Bazley's bounds for two particles in a two-dimensional trap, with Rydberg-dressed repulsion

Two particles in ℝ² have H = ½(p₁² + p₂² + r₁² + r₂²) + V in oscillator units, with V = 200/(1 + r⁶) at distance r. E is the lowest level with relative angular momentum 2 (as for bosons) and an unexcited centre of mass.

Bounds are rounded outwards (lower ones down, upper ones up). Gaps come from the printed numbers.

Write the state as f(r) times the free r² exp(−r²/4). On f, H = 4 + K + V, and means ⟨…⟩ have the weight r⁵ exp(−r²/2). Here Krᵏ = k rᵏ − k(k + 4) rᵏ⁻², so Kr² = −12 + 2r². ⟨Krᵏ⟩ = 0 gives ⟨r²⟩ = 6, ⟨r⁴⟩ = 48, ⟨r⁶⟩ = 480, ⟨r⁸⟩ = 5760 and ⟨r¹⁰⟩ = 80640.

K has eigenfunctions f₀ = 1 and f₁ = 1 − (1/6)r², at 0 and 2, and ⟨f₁²⟩ = ⟨1 − (1/3)r² + (1/36)r⁴⟩ = 1 − 2 + 4/3 = 1/3. If P projects on the first n, Schwarz's inequality gives Bazley's V ≥ P(PV⁻¹P)⁻¹P. K plus this smaller operator is an n × n matrix with all other levels untouched, so its levels are lower bounds. V⁻¹ = (1 + r⁶)/200 needs
⟨f₀|1 + r⁶|f₀⟩ = ⟨1 + r⁶⟩ = 1 + 480 = 481
⟨f₀|1 + r⁶|f₁⟩ = ⟨1 − (1/6)r² + r⁶ − (1/6)r⁸⟩ = 1 − 1 + 480 − 960 = −480
⟨f₁|1 + r⁶|f₁⟩ = ⟨1 − (1/3)r² + (1/36)r⁴ + r⁶ − (1/3)r⁸ + (1/36)r¹⁰⟩ = 2401/3.
Normalized, V⁻¹ ≈ [[2.405, −4.157], [−4.157, 12.01]], which is inverted before rounding.
n = 1 gives the level 200/481 ≈ 0.416 < 2, so E − 4 ≥ 0.415.
For n = 2, inverting and adding K gives [[1.036, 0.359], [0.359, 2.207]], with lowest eigenvalue 1.6215 − √(0.5855² + 0.359²) ≈ 0.935 < 4, so E − 4 ≥ 0.934.

Rayleigh–Ritz in the same functions gives upper bounds. Here are the bounds on E − 4, with gaps relative to V's shift of this level, about 1.20.
n | lower | upper | gap
1 | 0.415 | 7.662 | 604%
2 | 0.934 | 1.239 | 25%
4 | 1.177 | 1.227 | 4.2%
8 | 1.184 | 1.200 | 1.3%
16 | 1.19716 | 1.19776 | 0.050%
32 | 1.197501 | 1.197543 | 0.0035%
Inner projections and Rayleigh–Ritz on 24 powers of r, odd ones included (0.25 s), give 1.1975372 ≤ E − 4 ≤ 1.1975389. Altogether 5.1975372 ≤ E ≤ 5.1975389.